Critical couplings of the finite-range well (1 − √r)²/r^(3/2), from Birman–Schwinger traces

In the continuum in three dimensions, H = −∇² − g v(r) (ħ = 1, mass ½), with v(r) = (1 − √r)²/r^(3/2) for r < 1 and v = 0 beyond. Bound states with ℓ = 3 appear at couplings g₁ < g₂ < …. Bound the first two from the sums Tₙ = Σⱼ gⱼ⁻ⁿ, then repeat for ℓ = 4 and for ℓ = 5.

Bounds are rounded outwards (lower ones down, upper ones up). Percentages come from the printed numbers.

At zero energy the radial function is r³f, with f″ + 8f′/r = −g v f and f(0) = 1. It joins 1/r⁴ at r = 1 when the Jost function D(g) = f(1) + f′(1)/7 vanishes. In f = Σ(−g)ⁿfₙ, with f₀ = 1, the step from v fₙ to fₙ₊₁ turns r^p into r^(p+2)/((p + 2)(p + 9)). With D = Σ(−g)ⁿdₙ, so that dₙ₊₁ = ∫₀¹ r v fₙ dr/7:

v f₀ = 1/r^(3/2) − 2/r + 1/√r
f₁ = 4√r/15 − r/4 + 4r^(3/2)/51
d₁ = 2/7 − 2/7 + 2/21 = 2/21 ≈ 0.09523810
v f₁ = 4/(15r) − 47/(60√r) + 431/510 − 83√r/204 + 4r/51
f₂ = r/30 − 47r^(3/2)/765 + 431r²/9180 − 83r^(5/2)/4845 + 2r³/765
d₂ = 4/105 − 47/630 + 431/7140 − 83/3570 + 4/1071 = 31/7140 ≈ 0.004341737
v f₂ = 1/(30√r) − 98/765 + 373√r/1836 − 15041r/87210 + 14621r^(3/2)/174420 − 65r²/2907 + 2r^(5/2)/765
f₃ = 2r^(3/2)/765 − 49r²/6885 + 373r^(5/2)/43605 − 15041r³/2616300 + 14621r^(7/2)/6409935 − 65r⁴/127908 + 8r^(9/2)/158355
d₃ = 1081/8546580 ≈ 0.0001264833
d₄ ≈ 2.652148×10⁻⁶, d₅ ≈ 4.274616×10⁻⁸, d₆ ≈ 5.522763×10⁻¹⁰

Decimals are shown rounded, and later steps use unrounded values. D is the determinant Π(1 − g/gⱼ) of a positive kernel, so T₁ = d₁, T₂ = d₁T₁ − 2d₂, and so on by Newton's identities:

T₂ = 4/441 − 31/3570 = 29/74970 ≈ 0.0003868214
T₃ = 29/787185 − 31/74970 + 1081/2848860 = 167/59826060 ≈ 2.791426×10⁻⁶
T₄ = 167/628173630 − 899/535285800 + 1081/89739090 − 6274969/591498680850 ≈ 2.381258×10⁻⁸
T₅ ≈ 2.199546×10⁻¹⁰, T₆ ≈ 2.126544×10⁻¹²

Positivity means Tₙ^(−1/n) < g₁ < Tₙ₋₁/Tₙ. By Bonferroni's inequalities, the first zero of D cut off at order n is a lower bound for odd n and an upper one for even n. A validated node count gives 93.12 < g₁ < 93.13, and brackets give each printed bound's relative error, from the middle of that interval.

n | Tₙ^(−1/n) | Tₙ₋₁/Tₙ | zero at order n
1 | 10.5 (89%) | none | 10.5 (89%)
2 | 50.8 (45%) | 247 (165%) | none
3 | 71.0 (24%) | 138.6 (49%) | 17.2 (82%)
4 | 80.5 (14%) | 117.3 (26%) | none
5 | 85.4 (8.3%) | 108.3 (16%) | 24.2 (74%)
6 | 88.1 (5.4%) | 103.5 (11%) | none

Four traces also define a 2×2 Ritz problem, (T₁ − gT₂)(T₃ − gT₄) = (T₂ − gT₃)², or g² − 837.1734g + 81893.09 = 0. Its roots G₁ ≈ 113.1006 and G₂ ≈ 724.07 give g₁ ≤ 113.2, 1.2 times closer than T₃/T₄, and g₂ ≤ 725. Taking G₂⁻⁴ ≈ 3.64×10⁻¹² out of T₄ raises that trace's bound from 80.5004 to g₁ ≥ 80.5035, which removes 0.025% of its error. Taking G₁⁻⁴ ≈ 6.1114×10⁻⁹ out of T₄ gives g₂ ≥ 86, which is 26% below the node count's g₂ ≈ 116.23.

For ℓ = 4, the divisor is (p + 2)(p + 11) and D = f(1) + f′(1)/9:
v f₀ = 1/r^(3/2) − 2/r + 1/√r
f₁ = 4√r/19 − r/5 + 4r^(3/2)/63
d₁ = 2/9 − 2/9 + 2/27 = 2/27 ≈ 0.07407407
v f₁ = 4/(19r) − 59/(95√r) + 4034/5985 − 103√r/315 + 4r/63
f₂ = 2r/95 − 236r^(3/2)/5985 + 2017r²/65835 − 412r^(5/2)/36225 + r³/567
d₂ = 4/171 − 118/2565 + 2017/53865 − 206/14175 + 4/1701 = 2143/807975 ≈ 0.002652310
d₃ ≈ 0.00006125306, d₄ ≈ 1.027166×10⁻⁶
T₂ = 4/729 − 4286/807975 = 442/2423925 ≈ 0.0001823489
T₃ = 884/65445975 − 4286/21815325 + 4733017/25756627050 = 37049/46361928690 ≈ 7.991255×10⁻⁷
T₄ ≈ 5.9194482×10⁻⁸ − 4.83645709×10⁻⁷ + 4.537264024×10⁻⁶ − 4.108665166×10⁻⁶ ≈ 4.147631×10⁻⁹
Then g² − 1372.070g + 220392.7 = 0, so 124 ≤ g₁ ≤ 186 and, from T₄, 131 ≤ g₂ ≤ 1187.

For ℓ = 5, the divisor is (p + 2)(p + 13) and D = f(1) + f′(1)/11:
v f₀ = 1/r^(3/2) − 2/r + 1/√r
f₁ = 4√r/23 − r/6 + 4r^(3/2)/75
d₁ = 2/11 − 2/11 + 2/33 = 2/33 ≈ 0.06060606
v f₁ = 4/(23r) − 71/(138√r) + 967/1725 − 41√r/150 + 4r/75
f₂ = r/69 − 142r^(3/2)/5175 + 967r²/44850 − 82r^(5/2)/10125 + 2r³/1575
d₂ = 4/253 − 71/2277 + 967/37950 − 41/4125 + 4/2475 = 113/63250 ≈ 0.001786561
d₃ = 334547/9790530750, d₄ ≈ 4.772794×10⁻⁷
T₂ = 4/1089 − 113/31625 = 313/3130875 ≈ 0.00009997205
T₃ = 626/103318875 − 113/1043625 + 334547/3263510250 = 23209/78976948050 ≈ 2.938706×10⁻⁷
T₄ ≈ 1.7810337×10⁻⁸ − 1.78606197×10⁻⁷ + 2.070937345×10⁻⁶ − 1.909117420×10⁻⁶ ≈ 1.024065×10⁻⁹
Then g² − 2040.562g + 487946.5 = 0, so 176 ≤ g₁ ≤ 277 and, from T₄, 185 ≤ g₂ ≤ 1764.

In these two cases node counts give g₁ ≈ 150.05 and 220.48, and g₂ ≈ 179.01 and 255.29, so g₂/g₁ goes from 1.25 to 1.19 and 1.16. Bargmann's 1/T₁ now falls short of g₁ by 91% and 93%, and T₂^(−1/2) by 51% and 55%. These intervals don't order the second ℓ = 3 level and the first ℓ = 5 level, which the node count puts at g ≈ 116.23 and 220.48.